Ground-state bootstrap of a double well coupled to a harmonic mode

On the whole of ℝ², with ħ = 1, H = ½(p_x² + p_y²) + V and
  V = 0.25(x² − 1)² + 0.25(y − x)².
Bound the ground energy E₀ on both sides.

Bounds, including derived ones, are rounded outwards (lower ones down, upper ones up). Widths and growth factors come from the printed numbers, and keep two significant digits.

Expanded, V = 0.25x⁴ − 0.25x² − 0.5xy + 0.25y² + 0.25. The ground state is invariant under (x, y) → (−x, −y). The partial derivatives of V are
  V_x = x³ − 0.5x − 0.5y
  V_y = −0.5x + 0.5y
Stationarity, ⟨[H, O]⟩ = 0, gives
  O = xp_x: ⟨p_x²⟩ = ⟨x⁴⟩ − 0.5⟨x²⟩ − 0.5⟨xy⟩
  O = yp_y: ⟨p_y²⟩ = −0.5⟨xy⟩ + 0.5⟨y²⟩
  O = xp_y − yp_x: −⟨x³y⟩ − 0.5⟨x²⟩ + ⟨xy⟩ + 0.5⟨y²⟩ = 0
So E₀ = ⟨ε⟩, with ε = 0.75x⁴ − 0.5x² − xy + 0.5y² + 0.25.

Every state has ⟨O†O⟩ ≥ 0, and the ground state also has ⟨O†[H, O]⟩ ≥ 0, as O cannot lower its energy. For O = ∂_x + W, with a polynomial W, these are ⟨P⟩ ≥ 0 and ⟨N⟩ ≥ 0, where
  P = xV_x + W² − W_x, N = ½V_xx − 2WV_x + 0.5|∇W|², and likewise in the other variables.

From below:
  O = ∂_x + 0.68x − 0.38y: P₁ = x⁴ − 0.0376x² − 1.0168xy + 0.1444y² − 0.68
  O = ∂_y − 0.38x + 0.58y: P₂ = 0.1444x² − 0.9408xy + 0.8364y² − 0.58
  ε − 0.5P₁ − 0.5P₂ = 0.25x⁴ − 0.5534x² − 0.0212xy + 0.0096y² + 0.88
This equals 0.55 + Σ vᵀGv, where the positive pivots of G's Gaussian elimination show that it is a sum of squares:
  v = (x², 1), G = [0.25, −0.2832; −0.2832, 0.33], pivots ≈ 0.25, 0.0092
  v = (y, x), G = [0.0096, −0.0106; −0.0106, 0.013], pivots ≈ 0.0096, 0.0013
Hence E₀ ≥ 0.55.

From below:
  O = ∂_x + 0.368x − 0.328y + 0.315x³: P₃ = 0.099225x⁶ + 1.23184x⁴ − 0.20664x³y − 1.309576x² − 0.741408xy + 0.107584y² − 0.368
  O = ∂_x + 0.366x − 0.325y + 0.316x³: N₄ = −0.632x⁶ + 0.033352x⁴ + 0.966x³y + 2.212968x² + 0.041xy − 0.325y² − 0.1302095
  O = ∂_y − 0.416x + 0.621y + 0.038x³: P₅ = 0.001444x⁶ − 0.031616x⁴ + 0.047196x³y + 0.173056x² − 1.016672xy + 0.885641y² − 0.621
  O = ∂_y − 0.41x + 0.622y + 0.037x³: N₆ = 0.0431605x⁴ − 0.037x³y − 0.45551x² + 1.032xy − 0.622y² + 0.527492
  ε − 0.625P₃ − 0.103N₄ − 0.53P₅ − 0.0109N₆ = 0.002315055x⁶ − 0.00704922545x⁴ + 0.00504142x³y + 0.003794675x² − 0.01325564xy + 0.00362507y² + 0.8167919157
This equals 0.8104 + Σ vᵀGv:
  v = (x², 1), G = [0.00355077455, −0.0046026625; −0.0046026625, 0.0063919157], pivots ≈ 0.0036, 4.3×10⁻⁴
  v = (x³, y, x), G = [0.002315055, 0.00252071, −0.0053; 0.00252071, 0.00362507, −0.00662782; −0.0053, −0.00662782, 0.013], pivots ≈ 0.0023, 8.8×10⁻⁴, 3.2×10⁻⁵
Hence E₀ ≥ 0.8104.

From above:
  O = ∂_x − 0.314x − 0.184y + 0.499x³: P₇ = 0.249001x⁶ + 0.686628x⁴ − 0.183632x³y − 1.898404x² − 0.384448xy + 0.033856y² + 0.314
  O = ∂_x + 1.74x − 0.183y + 0.065x³: N₈ = −0.13x⁶ − 3.3959875x⁴ + 0.431x³y + 3.5793x² + 1.557xy − 0.183y² + 1.2805445
  O = ∂_y − 0.816x + 0.683y + 0.133x³: P₉ = 0.017689x⁶ − 0.217056x⁴ + 0.181678x³y + 0.665856x² − 1.614656xy + 0.966489y² − 0.683
  O = ∂_y − 0.226x + 0.683y + 0.009x³: N₁₀ = 0.0093645x⁴ − 0.009x³y − 0.232102x² + 0.909xy − 0.683y² + 0.5087825
  −ε − 0.083P₇ − 0.27N₈ − 0.004P₉ − 0.9N₁₀ = 0.014362161x⁶ + 0.102366675x⁴ − 0.093755256x³y − 0.102615092x² − 0.200122192xy + 0.157433996y² − 1.076981265
This equals −1.24 + Σ vᵀGv:
  v = (x², 1), G = [0.044366675, −0.084307546; −0.084307546, 0.163018735], pivots ≈ 0.044, 0.0028
  v = (x³, y, x), G = [0.014362161, −0.046877628, 0.029; −0.046877628, 0.157433996, −0.100061096; 0.029, −0.100061096, 0.066], pivots ≈ 0.014, 0.0044, 8.4×10⁻⁴
Hence E₀ ≤ 1.24.

Give weight 1 to x and weight 2 to y and each momentum. Both conditions, for all O up to a total weight, and stationarity, for products of two such O, form a semidefinite program in the moments. Its least and greatest ⟨H⟩ bound E₀, and its duals are checked exactly. The width between the bounds is relative to the zero-point energy, E₀ − min V ≈ 0.832.

constraints | free moments | lower | upper | width | seconds
⟨V⟩ with position moments only | 4 | 0 | none | — | 0.01
weight 2, without ⟨O†[H, O]⟩ ≥ 0 | 4 | 0.571 | none | — | 0.02
weight 2 (6 operators) | 4 | 0.571 | 0.989 | 0.50 | 0.03
weight 3 (10 operators) | 8 | 0.8241 | 0.900 | 0.091 | 0.05
weight 4 (20 operators) | 13 | 0.832214 | 0.83254 | 3.9×10⁻⁴ | 0.09
weight 5 (30 operators) | 22 | 0.8322822 | 0.8322859 | 4.4×10⁻⁶ | 0.2
weight 6 (50 operators) | 29 | 0.832284006 | 0.832284010 | 4.8×10⁻⁹ | 0.6

Trial states give E₀ ≤ 0.901 (Hartree product) and E₀ ≤ 0.832284007 (44 oscillator states a variable). The bootstrap's upper bound passes the first at weight 3.

With constraints left out at weight 4, each bound's distance from the opposite end of the best interval, [0.832284006, 0.832284007], grows by the factor in brackets:

restriction | lower | upper
momenta appear in no product | 0.819 (×190) | 0.985 (×600)
no O above weight 2 mixes variables | 0.83172 (×8.1) | 0.853 (×81)
⟨O†O⟩ only without momenta | 0.639 (×2800) | 0.871 (×150)
⟨O†O⟩ only to weight 3 | 0.83168 (×8.6) | 0.849 (×65)
no O of weight 4 acts on x | 0.8243 (×110) | 0.889 (×220)

The same constraints bound other means. The further columns are uncertified.

mean of | certified at weight 4 | a loose optimum at weight 2, without ⟨O†[H, O]⟩ ≥ 0 | Hartree product state
x² | [0.6313, 0.6335] | 1.135 | 0.54
y² | [0.9513, 0.9532] | 1.34 | 0.71
xy | [0.3184, 0.3204] | 0.75 | 0 within 10⁻⁴
x⁴ | [0.9877, 0.9906] | 1.289 | 0.76
p_x² | [0.51287, 0.51368] | 0.35 | 0.49

The loose optimum has ⟨x⁴⟩/⟨x²⟩² = 1.00, as if |x| took a single value, while the true ratio is in [2.461, 2.486]. The variance of y is at least 0.951, so the dipole sum rule makes its polarizability at least 4 × 0.951² ≥ 3.617. The harmonic approximation min V + ½Σω, with min V ≈ 0 and ω ≈ 0.618, 1.618, gives 1.118, which is provably too high.